Choosing N-representability conditions beyond P, Q and G: 8 electrons in 7 orbitals of the molecule C1C2SN12

The molecule C₂H₃NS (SMILES C1C2SN12, with its heavy atoms numbered from the left). Bond lengths in Å: C2–S 1.78; S–N 1.77; C2–H7 1.07. We keep 8 electrons in 7 localized RHF/6-31G* orbitals, and freeze the other 30. Filled in the mean field: 1 = σ(C2–H7), 2 = σ(S–N), 3 = σ(C2–S), 4 = p(S). Empty: 5 = σ*(S–N), 6 = σ*(C2–S), 7 = σ*(C2–H7).

H = Σ h_pq E_pq + ½ Σ (pq|rs)(E_pq E_rs − δ_qr E_ps), where E_pq = a_p†a_q + b_p†b_q, and a and b annihilate up and down electrons. Our bounds are for this finite model, defined by these rounded integrals, with h_pq = h_qp, (pq|rs) = (qp|rs) = (rs|pq) and all others zero. Repulsion integrals under 12 were replaced by their mean field. All energies are in millihartree.
h11 = −3146, h22 = −3238, h33 = −3440, h44 = −2759, h55 = −2556, h66 = −2761, h77 = −2175, h12 = 21, h13 = −102, h14 = 24, h16 = −70, h17 = −308, h23 = −254, h24 = −8, h25 = −107, h26 = 62, h27 = 16, h34 = −6, h35 = −44, h36 = −84, h37 = −6, h47 = 25, h56 = 22, h57 = −9, h67 = −66
(11|11) = 711, (11|22) = 253, (11|33) = 371, (11|44) = 221, (11|55) = 240, (11|66) = 392, (11|77) = 654, (22|22) = 594, (22|33) = 375, (22|44) = 366, (22|55) = 521, (22|66) = 359, (22|77) = 254, (33|33) = 577, (33|44) = 382, (33|55) = 362, (33|66) = 505, (33|77) = 366, (44|44) = 473, (44|55) = 373, (44|66) = 365, (44|77) = 218, (55|55) = 504, (55|66) = 352, (55|77) = 240, (66|66) = 494, (66|77) = 387, (77|77) = 657
(13|13) = 15, (16|16) = 26, (17|17) = 155, (23|23) = 18, (24|24) = 15, (25|25) = 142, (26|26) = 14, (34|34) = 21, (35|35) = 13, (36|36) = 127, (37|37) = 14, (45|45) = 20, (46|46) = 17, (56|56) = 13, (67|67) = 21
(11|12) = 17, (11|16) = −14, (11|17) = 20, (11|23) = 22, (11|25) = −17, (11|27) = −15, (11|36) = 119, (11|37) = 26, (11|47) = −12, (22|12) = −20, (22|17) = 39, (22|23) = 25, (22|25) = −67, (22|26) = −42, (22|27) = 14, (22|36) = −23, (22|37) = −16, (33|13) = 25, (33|16) = 31, (33|17) = 78, (33|23) = 28, (33|25) = 38, (33|35) = 32, (33|36) = 37, (33|56) = −19, (44|16) = 18, (44|17) = 27, (44|25) = 74, (44|36) = −72, (44|56) = −16, (55|12) = −15, (55|17) = 34, (55|23) = 15, (55|25) = −54, (55|26) = −30, (55|27) = 13, (55|36) = −37, (55|37) = −13, (66|13) = 17, (66|16) = 19, (66|17) = 90, (66|23) = 22, (66|25) = 32, (66|35) = 19, (66|36) = 53, (66|56) = −15, (77|12) = 15, (77|16) = −14, (77|23) = 23, (77|25) = −18, (77|27) = −17, (77|36) = 117, (77|37) = 22, (77|47) = −13
(13|16) = 18, (13|17) = 14, (13|36) = 12, (13|67) = 13, (16|67) = 18, (17|36) = 43, (17|67) = −12, (23|25) = −12, (23|36) = 20, (24|45) = 15, (25|26) = 15, (25|36) = −41, (25|56) = −19, (34|46) = −17, (37|67) = 15

How cheaply can we bound the energy E of the lowest singlet to within 0.07? The variational 2-RDM (two-electron reduced density matrix) lower bound, or bootstrap, is a semidefinite program. Its unknowns are the one- and two-body moments (expectation values), and it minimizes ⟨H⟩ under conditions that the true state meets. The moments that it finds, the minimizer, need not be those of any state. They can be taken real, and averaged over spin rotations. We start with the sum rules ⟨N⟩ = 8, ⟨E_pq N⟩ = 8⟨E_pq⟩ and ⟨S²⟩ = 0, and with ⟨O†O⟩ ≥ 0 for every O that removes two electrons (the P condition), adds two (Q) or moves one (G). At each step we try further conditions, going on to larger ones, up to a limit, if none gains much. We shortlist them by their results, and from that list keep the cheapest that meets the target, or else the cheapest that gains at least three quarters as much as the best.

For orbital 1, say, n1 = E11, m1 = 2 − n1, S1 is its spin, and z1, s1 and d1 project on zero, single and double occupation. A configuration lists the number of electrons in each orbital. The upper bound comes from a trial state, here the lowest singlet eigenvector, at −15128.880. Its main configurations, with their weights rounded down, are 2222000 96.2%, 2022200 1.3%, 2202020 0.97%, 0222002 0.63%, 2112110 0.23%, 1212011 0.16%. Numbers are computed in floating point unless they are called proved. Proved bounds are rounded outwards. Unproved energies and gains can be off by 1 in their last digit, as we round them so that they add up. Working uses the printed numbers, an expectation value given without working uses the unrounded moments, and a 0 may be a small number rounded.

Step 1. P, Q and G give −15130.871, which leaves a gap of 1.991. We show a few of the moments, rounded, in units of 10⁻⁵. We mostly pick ones that differ a lot from the trial state's, or that a test below depends on.
moment | meaning | trial state | minimizer
z1 | σ(C2–H7) empty | 679 | 750
m1n5 | holes in σ(C2–H7) times electrons in σ*(S–N) | 56 | 2045
m1n6 | holes in σ(C2–H7) times electrons in σ*(C2–S) | 295 | 1069
m1n7 | holes in σ(C2–H7) times electrons in σ*(C2–H7) | 2820 | 3029
n5n7 | electrons in σ*(S–N) times electrons in σ*(C2–H7) | 53 | 2015
S1·S7 | spin correlation of σ(C2–H7) and σ*(C2–H7) | −126 | −110
E61² | a pair from σ(C2–H7) to σ*(C2–S) | −2539 | −5367
Against the trial state, the minimizer changes the terms of H that move no electrons by +3.51. Among the others, it saves most on moving a pair from σ(C2–H7) to σ*(C2–S) (−0.74), then two electrons from σ(S–N) and σ(C2–S) to σ*(S–N) and σ*(C2–S) (−0.66), then a pair from σ(C2–S) to σ*(C2–S) (−0.54).
With K = n5 + n6 + n7 electrons excited, ⟨K(K − 1)⟩/⟨K⟩ would be 1 for double excitations alone. It is 1.04 in the trial state and 1.85 in the minimizer, whose excitations come in larger bunches.

To find the numbered tests, we scan thousands of simple inequalities at the minimizer, and pick a few that it breaks, favouring short ones with a large estimated gain. For contrast, we sometimes add one that it meets.

(1) The spin of σ*(C2–H7) can couple to σ(C2–H7) only while that holds one electron, and S1·S7 is −¾ in a singlet and ¼ in a triplet. So S1·S7 ≥ −¾ s1.
⟨¾ s1 + S1·S7⟩ = ¾(129) + (−110) = −13.25, which is impossible. The trial state gives 11.8.

(2) An odd number of electrons in σ(C2–H7), σ*(C2–S) and σ*(C2–H7) leaves a net spin. With Y = m1 − n6 − n7 + 1 and T = S1 + S6 + S7, Y + 2Tz is odd, so its square is at least 1, and averaging over rotations gives 3Y² + 4T² ≥ 3.
⟨Y²⟩ = ⟨1 + 3 m1 − n6 − n7 + 2 z1 + 2 d6 + 2 d7 − 2 m1n6 − 2 m1n7 + 2 n6n7⟩ = 100000 + 3(1628) − 3003 − 1610 + 2(750) + 2(1252) + 2(704) − 2(1069) − 2(3029) + 2(808) = 99103
⟨T²⟩ = ⟨¾ s1 + ¾ s6 + ¾ s7 + 2 S1·S6 + 2 S1·S7 + 2 S6·S7⟩ = ¾(129) + ¾(498) + ¾(203) + 2(16) + 2(−110) + 2(−44) = 346.5
⟨3Y² + 4T² − 3⟩ = 3(99103) + 4(346.5) − 300000 = −1305, which is impossible. The trial state gives 18.3.

Erdahl's T1 condition is ⟨O†O + OO†⟩ ≥ 0 for any sum O of products of three annihilators. The three-body terms cancel. T2 is like T1, but for products of a creator followed by two annihilators. Braces limit O to some orbitals. Three sets in braces give the orbitals for each of O's three factors. Doublet or quartet limits O to that spin. We can ask that a few orbitals have a positive reduced density matrix, with only the electron numbers and spins that the other orbitals can complete. Its higher moments are new unknowns, shared with any other condition on those orbitals.
A condition's cost is its number of Lagrange multipliers: one for an equation or inequality, and r(r + 1)/2 for each spin block with r rows, which makes 3724 for P, Q and G. Its least eigenvalue is that of its matrix at the current minimizer, in the moments' units, with a row for each distinct product of operators. Its gain is the rise in the bound when we add it and solve again. A density matrix has a row for each allowed state. Higher moments are chosen to make the least eigenvalue as large as possible, even where kept conditions share them.
To search for good orbitals for a type of condition, we estimate the gains of many choices, solve with up to three of the most promising, and list the best. Other candidates may just take the orbitals of a numbered test. In all we solve with 15 conditions, and list 8.
condition | cost | least eigenvalue | gain
(2) for every choice of orbitals | 35 | – | 0.041
T2 on {1,7} | 39 | −10 | 0.016
(1) for every choice of orbitals | 42 | – | 0.010
T2 on {1,3}†{1}{1,6,7} | 65 | −103 | 0.076
quartet T2 on {1,2,3,5}†{2,6}{3,6} | 78 | −69 | 0.053
density matrix of {1,6,7} | 105 | −8.4 | 0.385
quartet T1 on {1,2,3,5,6,7} | 210 | −132 | 0.197
T1 on {7}{1,3,7}{1,2,3,5,6} | 259 | −148 | 0.362
We keep the density matrix of {1,6,7}, and the gap falls to 1.606.

Step 2.
moment | meaning | trial state | minimizer
m1n5 | holes in σ(C2–H7) times electrons in σ*(S–N) | 56 | 1646
m2n7 | holes in σ(S–N) times electrons in σ*(C2–H7) | 54 | 1510
n5n7 | electrons in σ*(S–N) times electrons in σ*(C2–H7) | 53 | 1660
E63² | a pair from σ(C2–S) to σ*(C2–S) | −19889 | −20326
E62E53 | electrons from σ(S–N) to σ*(C2–S) and from σ(C2–S) to σ*(S–N) | −3200 | −1030
⟨K(K − 1)⟩/⟨K⟩ is 1.67, against 1.04 in the trial state.

(3) Let T = S4 + S5 + S6, the spin of p(S), σ*(S–N) and σ*(C2–S), and X = s6 − s4 − s5. If just 6 is singly occupied, X = 1 and a spin is left over, so T² ≥ ¾. Otherwise X ≤ 0. So T² ≥ ¾X.
⟨T² − ¾X⟩ = ⟨(3/2) s4 + (3/2) s5 + 2 S4·S5 + 2 S4·S6 + 2 S5·S6⟩ = (3/2)(5) + (3/2)(335) + 2(−2) + 2(−9) + 2(−196) = 96, so it holds. The trial state gives 294.

We solve with 16 conditions, and list 6.
condition | cost | least eigenvalue | gain
T2 on {4,6} | 39 | −3.9 | 0.001
(3) for every choice of orbitals | 105 | – | 0.000
density matrix of {2,5,6} | 105 | −10 | 0.148
quartet T2 on {2,3,5}†{2,5,6}{3,5,6} | 171 | −127 | 0.305
T1 on {1}{5,6,7}{1,2,3,7} | 246 | −106 | 0.241
T2 on {1,2,3,5,6}†{2}{5,6} | 265 | −118 | 0.088
We keep quartet T2 on {2,3,5}†{2,5,6}{3,5,6}, and the gap falls to 1.301.

Step 3. The unit is now 10⁻⁴.
moment | meaning | trial state | minimizer
m1n5 | holes in σ(C2–H7) times electrons in σ*(S–N) | 6 | 200
n5n7 | electrons in σ*(S–N) times electrons in σ*(C2–H7) | 5 | 202
E52E63 | electrons from σ(S–N) to σ*(S–N) and from σ(C2–S) to σ*(C2–S) | 959 | 1028
E61E73 | electrons from σ(C2–H7) to σ*(C2–S) and from σ(C2–S) to σ*(C2–H7) | 359 | 235
E72E16 | electrons from σ(S–N) to σ*(C2–H7) and from σ*(C2–S) to σ(C2–H7) | 1 | −25
⟨K(K − 1)⟩/⟨K⟩ is 1.69, against 1.04 in the trial state.

(4) An orbital that is empty or doubly occupied acts as a spin ½ (Anderson's pseudospin), which adding a pair flips. W = ¼[(n5 − 1)(n7 − 1) − (E57² + E75²)] is a product of the pseudospins of σ*(S–N) and σ*(C2–H7). It is ¼ or −¾ if neither is singly occupied, and otherwise 0. So W ≤ ¼(1 − s5).
⟨¼(1 − s5) − W⟩ = ⟨¼ n7 + ½ d5 − ¼ n5n7 + ½ E75²⟩ = ¼(160) + ½(158) − ¼(202) + ½(−8) = 64.5, so it holds. The trial state gives 113.

T2′ extends T2 by letting each of its two squares add its own single annihilators, on any of the same orbitals, to O.
(5) This tests the amplitude for moving two electrons from σ(S–N) and σ*(C2–S) to σ(C2–H7) and σ*(C2–H7) with the T2′ operators u = E51a7, v = E61a7, w = E72a7 and x = a1E12, writing (u,v) for ⟨u†v + vu†⟩.
(u,u) = ⟨n7 + ½ m1n5 − ½ m1n7 − ½ n5n7 − 2 S1·S5⟩ = 160 + ½(200) − ½(295) − ½(202) − 2(2) = 7.5
(v,v) = ⟨n7 + ½ m1n6 − ½ m1n7 − ½ n6n7 − 2 S1·S6⟩ = 160 + ½(60) − ½(295) − ½(50) − 2(−1) = 19.5
(w,w) = ⟨n7 − d7 − 2 S2·S7⟩ = 160 − 70 − 2(−1) = 92
(x,x) = ⟨m1 − z1 − 2 S1·S2⟩ = 163 − 71 − 2(−1) = 94
(u,v) = ⟨−½ E65n7 + E61E15⟩ = −½(4) + 17 = 15
(u,w) = ⟨E72E15⟩ = 2
(u,x) = ⟨−½ E12E75⟩ = −½(−4) = 2
(v,w) = ⟨E72E16⟩ = −25
(v,x) = ⟨−½ E12E76⟩ = −½(14) = −7
(w,x) = ⟨−¼ m1n7 + S1·S7⟩ = −¼(295) + (−14) ≈ −88
For O = u − v − w − x, (O,O) = 7.5 + 19.5 + 92 + 94 − 2(15) − 2(2) − 2(2) + 2(−25) + 2(−7) + 2(−88) = −65, which is impossible. The trial state gives 26.7. Mixing in 65/91.7 ≈ 71% of the trial state would repair it, so alone it can close at most that much of the gap.

We solve with 32 conditions, and list 12. From a long list like this one we also drop some at random, but never the best of all.
condition | cost | least eigenvalue | gain
(5) alone | 1 | – | 0.009
(5) with any coefficients | 10 | −16 | 0.014
T2 on {4,7} | 39 | −1.2 | 0.001
T2 on {2,3,5,6,7}†{1}{7} | 70 | −4.0 | 0.034
density matrix of {1,3,7} | 105 | −0.40 | 0.087
T1 on {1}{5,6,7}{1,2,3,7} | 246 | −9.7 | 0.142
density matrices of {1,3,7}, {2,3,4} and {2,5,6} | 315 | −0.71 | 0.171
quartet T2 on {1,7}†{1,3,5,6,7}{2,3,5,6,7} | 465 | −11 | 0.181
quartet T1 | 630 | −17 | 0.183
T1 on {1,3,5,6,7} | 875 | −13 | 0.247
T2′ on {1,2,3,5,6,7}†{1,3}{1,7} | 1656 | −9.4 | 0.175
T1 on {5,6,7}{1,2,5,7}{2,3,6,7} | 1675 | −20 | 0.348
We keep T1 on {5,6,7}{1,2,5,7}{2,3,6,7}, and the gap falls to 0.953.

Step 4.
moment | meaning | trial state | minimizer
m1n5 | holes in σ(C2–H7) times electrons in σ*(S–N) | 6 | 129
m2n7 | holes in σ(S–N) times electrons in σ*(C2–H7) | 5 | 119
n5n7 | electrons in σ*(S–N) times electrons in σ*(C2–H7) | 5 | 129
E52E63 | electrons from σ(S–N) to σ*(S–N) and from σ(C2–S) to σ*(C2–S) | 959 | 1020
E71E63 | electrons from σ(C2–H7) to σ*(C2–H7) and from σ(C2–S) to σ*(C2–S) | −811 | −857
Against the trial state, the minimizer changes the terms of H that move no electrons by +2.20. Among the others, it saves most on moving two electrons from σ(S–N) and σ(C2–S) to σ*(S–N) and σ*(C2–S) (−0.50), then two electrons from σ(C2–H7) and σ(C2–S) to σ*(C2–S) and σ*(C2–H7) (−0.40), then an electron from σ(S–N) to σ(C2–S) (−0.23).
⟨K(K − 1)⟩/⟨K⟩ is 1.48, against 1.04 in the trial state.

A triangle inequality says that the probabilities of an occupation pattern on three spin orbitals and of its opposite have a nonnegative sum. The stability condition is ⟨[O†, [H, O]]⟩ ≥ 0 for every combination O of the E_pq, which keeps N and S and so can't lower the energy.
We solve with 15 conditions, and list 8.
condition | cost | least eigenvalue | gain
T2 on {1,2,7} | 423 | −2.3 | 0.010
quartet T1 | 630 | −2.2 | 0.016
all triangle inequalities | 728 | 0.15 | 0.000
T1 on {1,3,5,6,7} | 875 | −2.7 | 0.040
density matrix of {2,3,5,6} | 902 | −0.22 | 0.269
stability condition | 1225 | – | 0.000
quartet T2 on {1,2,3,5,6}†{2,4,5,6}{3,4,5,6} | 1275 | −7.3 | 0.150
T2 on {1,2,5,6}†{2,5}{2,3,5,6} | 1386 | −6.0 | 0.064
The last addition has cut the gain of quartet T1 from 0.183 to 0.016. We keep the density matrix of {2,3,5,6}, and the gap falls to 0.684.

Step 5.
moment | meaning | trial state | minimizer
m1n5 | holes in σ(C2–H7) times electrons in σ*(S–N) | 6 | 137
m2n7 | holes in σ(S–N) times electrons in σ*(C2–H7) | 5 | 135
n5n7 | electrons in σ*(S–N) times electrons in σ*(C2–H7) | 5 | 142
E52E63 | electrons from σ(S–N) to σ*(S–N) and from σ(C2–S) to σ*(C2–S) | 959 | 1001
E71E63 | electrons from σ(C2–H7) to σ*(C2–H7) and from σ(C2–S) to σ*(C2–S) | −811 | −846
⟨K(K − 1)⟩/⟨K⟩ is 1.47, against 1.04 in the trial state.

We solve with 28 conditions, and list 12.
condition | cost | least eigenvalue | gain
T2 on {1,3,7} | 423 | −1.6 | 0.012
T2 on {1,2,3,7}†{1,7}{3,7} | 484 | −2.8 | 0.026
all triangle inequalities | 728 | 0 | 0.000
T1 on {1,2,3,6,7} | 875 | −4.3 | 0.066
density matrix of {1,3,6,7} | 902 | −0.08 | 0.141
quartet T2 on {1,2,3,6,7}†{1,4,6,7}{3,4,6,7} | 1275 | −4.2 | 0.065
T1 on {1,2,3,4,6,7} | 2695 | −5.0 | 0.143
quartet T2 on {1,2,3,6,7}†{1,3,5,6,7}{2,3,5,6,7} | 2850 | −4.5 | 0.136
T2′ on {1,3,6,7} | 2928 | −3.7 | 0.081
T2 on {1,3,4,5,6,7}†{4,5}{1,2,7} | 3294 | −2.2 | 0.031
all of T1 | 6958 | −6.4 | 0.271
T2′ on {1,2,5,7}†{1,5,6,7}{2,3,5,6} | 9128 | −16 | 0.076
We keep all of T1, and the gap falls to 0.413.

Step 6.
moment | meaning | trial state | minimizer
m1n5 | holes in σ(C2–H7) times electrons in σ*(S–N) | 6 | 116
m2n7 | holes in σ(S–N) times electrons in σ*(C2–H7) | 5 | 112
n5n7 | electrons in σ*(S–N) times electrons in σ*(C2–H7) | 5 | 113
E52E63 | electrons from σ(S–N) to σ*(S–N) and from σ(C2–S) to σ*(C2–S) | 959 | 996
E71E63 | electrons from σ(C2–H7) to σ*(C2–H7) and from σ(C2–S) to σ*(C2–S) | −811 | −844
⟨K(K − 1)⟩/⟨K⟩ is 1.38, against 1.04 in the trial state.

We solve with 8 conditions, and list 6.
condition | cost | least eigenvalue | gain
density matrix of {1,3,6,7} | 902 | −0.05 | 0.059
T1 on {1,2,3,4,6,7} | 2695 | 0 | 0.000
T1 on {1,2,3,4,5,6} | 2695 | 0.09 | 0.000
quartet T2 on {1,2,3,5,6,7}†{1,3,4,5,6,7}{2,3,4,5,6,7} | 8001 | −1.3 | 0.052
T2′ on {1,2,3,4,6,7}†{1,4,6,7}{3,5,6,7} | 19734 | −4.3 | 0.135
T2′ on {1,2,3,5,6,7} | 30201 | −40 | 0.326
We keep T2′ on {1,2,3,5,6,7}, and the gap falls to 0.087.

In one more step we solve with 4 conditions, but the one that we would keep narrows the gap by only 4%. We stop without it.

These six additions cost 40012, and fall short of the target. Leaving out each addition in turn would lose 0.000, 0.000, 0.000, 0.007, 0.058 and 0.326. For comparison, P, Q and G would leave 0.563 with all of T1 at a cost of 6958, or 0.049 with all of T2′ at a cost of 74781.

For the conditions that we kept, the Lagrange multipliers write H as a constant plus terms with nonnegative expectation values (a sum-of-squares certificate, too long to print). Rounding them and the trial state, checking in exact arithmetic and rounding the result outwards proves −15128.968 ≤ E ≤ −15128.880.
Evaluating the certificate in the trial state shows where the remaining gap is, rounded so as to add up: 0.001 in P, 0.004 in Q, 0.029 in G, 0.006 in the density matrix of {2,3,5,6}, 0.010 in all of T1 and 0.037 in T2′ on {1,2,3,5,6,7}. The other conditions have under 0.001 each.